The Hartree–Fock weight in quartet TiH, from energy moments

TiH has a bond of 1.75 Å, with z pointing from Ti to H. Ĥ is the Coulomb Hamiltonian of 5 electrons (18 more are frozen) in 7 orbitals: 6σ² 7σ¹ 3π² of Hartree–Fock (ROHF) in def2-TZVP, and the 3 virtual combinations closest to the MINAO space. Its rounded integrals define a finite-basis problem, not the continuum one. Energies are in mEh, with totals counted from E(ROHF) = −848.934 Eh. The spin-averaged Fock levels are 6σ −363 (74% on H), 7σ −86 (89% on Ti), 3π −61 (100% on Ti), 1δ 182 (100% on Ti) and 8σ 281 (89% on Ti). Percentages are uncertified weights of orbitals on atoms and, below, of vectors in excitations i → a of the ROHF determinant (only the largest are listed).

ψ is the lowest of 60 ⁴A₂ states (in C₂v), with energy E₀. Bound w = |⟨Φ|ψ⟩|², for the ROHF determinant Φ, from its Lanczos coefficients a_k (diagonal) and b_k, which encode its energy moments, and a sharp floor under the second level. Bounds are rounded outwards. Widths are taken from the printed bounds; other table entries, intermediate steps and diagnostics use unrounded values.

As exceptions, (V/D)², the share of the variance and the share of the slack come from the printed numbers.

The second ⁴A₂ level (67% 3π² → 1δ²), rounded down, is β = 29. A verified Cholesky factorization of Ĥ − β plus a rank-one term proves that only ψ lies below it (this step needs the whole matrix, and is not timed below). So w is Φ's whole weight below 29. These are the heaviest excitations in ψ, each with the norm V and mean energy D of its part of ĤΦ, and the first-order weight (V/D)² (all uncertified):
excitation | coupling V | energy D | (V/D)² | weight in ψ
3π² → 1δ² | 22 | 22 | 1.0 | 0.30
7σ 3π² → 1δ² 8σ | 0 | – | 0 | 0.0025
6σ 3π² → 1δ² 8σ | 0 | – | 0 | 0.0022
6σ → 8σ | 8 | 325 | 0.00061 | 0.00090
6σ² → 8σ² | 35 | 1113 | 0.00099 | 0.00084

Their V² make up 81% of the variance, b₁² = 46.77². With a₁ = 0, Cantelli's inequality gives w ≥ 29²/(29² + 46.77²) ≈ 0.277. Next, a₂ = 786.72, so the Ritz values are 393.36 ∓ √(393.36² + 46.77²) = −2.77 and 789.49. As E₀ is below the first, averaging (Ĥ − 789.49)² in Φ gives w ≤ (46.77² + 789.49²)/792.26² ≈ 0.997 (Gauss). For the other side, the pivots of the Lanczos matrix minus β start from d₁ = −29, with d₂ = 786.72 − 29 + 46.77²/29 = 833.1. Closing the chain with a* = β + b₂²/d₂ = 29 + 473.93²/833.1 = 298.6 makes β an eigenvalue, with the levels −20.9, 29 and 1077.2 (Gauss–Radau) and the lowest eigenvector (1, −0.4470, 0.6631). No spectrum with these moments has less weight below β (Chebyshev–Markov–Stieltjes), so w ≥ 1/(1 + 0.4470² + 0.6631²) ≈ 0.609.

Repeating this for 10 steps (0.4 ms to find a_k and b_k), the lowest levels also enclose E₀ (Lehmann, Ritz). The last column uses the uncertified w = 0.6921:
k | a_k | b_k | d_k | a* | E₀ ≥ | E₀ ≤ | w ≥ | w ≤ | width/(1 − w)
1 | 0 | 47 | −29 | −46 | −75.5 | 0 | 0.277 | 1 | 2.3
2 | 787 | 474 | 833 | 299 | −21.0 | −2.7 | 0.609 | 0.997 | 1.3
3 | 441 | 238 | 143 | 425 | −17.5 | −7.4 | 0.664 | 0.950 | 0.93
4 | 601 | 278 | 176 | 468 | −16.6 | −12.3 | 0.681 | 0.830 | 0.48
5 | 532 | 186 | 64 | 570 | −16.51 | −15.78 | 0.682 | 0.711 | 0.094
6 | 1027 | 361 | 457 | 314 | −16.43 | −16.15 | 0.685 | 0.697 | 0.039
7 | 898 | 441 | 584 | 362 | −16.36 | −16.22 | 0.6876 | 0.6939 | 0.020
8 | 774 | 278 | 412 | 217 | −16.303 | −16.253 | 0.6898 | 0.6926 | 0.0091
9 | 663 | 287 | 446 | 213 | −16.278 | −16.261 | 0.69118 | 0.69218 | 0.0032
10 | 995 | 440 | 782 | 277 | −16.2678 | −16.2627 | 0.69179 | 0.69211 | 0.0010

At k = 3, 9.8% of the slack is in the lower bound, whose spectrum puts 0.33 at 29. The true second level has 0.30, and the heaviest excited levels have 0.30 at 30 (67% 3π² → 1δ²), 0.0012 at 325 (69% 6σ → 8σ) and 0.00081 at 1168 (81% 6σ² → 8σ²), uncertified. Lowering β to 6 or −7 would leave w ≥ 0.168 or 0. Knowing E₀ = −16.26 would give Eckart's w ≥ 29/45.26 ≈ 0.640, and Gordon's w ≤ 1/(1 + (16.26/46.77)²) ≈ 0.893, and then [0.678, 0.735] at k = 2, [0.686, 0.703] at k = 3 and [0.6882, 0.6928] at k = 4.

Varying Ti–H, with new orbitals each time:
Ti–H | b₁ | a₂ | b₂ | β | w ≥ (Cantelli) | w at k = 2 | w later | heaviest excitation
1.50 Å | 62 | 902 | 414 | 27 | 0.157 | [0.566, 0.996] | [0.6841, 0.6876] at k = 7 | 30% 3π² → 1δ²
1.75 Å | 47 | 787 | 474 | 29 | 0.277 | [0.609, 0.997] | [0.6898, 0.6926] at k = 8 | 30% 3π² → 1δ²
1.90 Å | 41 | 706 | 490 | 31 | 0.360 | [0.643, 0.997] | [0.7016, 0.7059] at k = 7 | 29% 3π² → 1δ²
2.10 Å | 37 | 605 | 490 | 25 | 0.318 | [0.554, 0.997] | [0.7195, 0.7242] at k = 8 | 27% 3π² → 1δ²

So w rises at each step from 1.50 Å to 2.10 Å.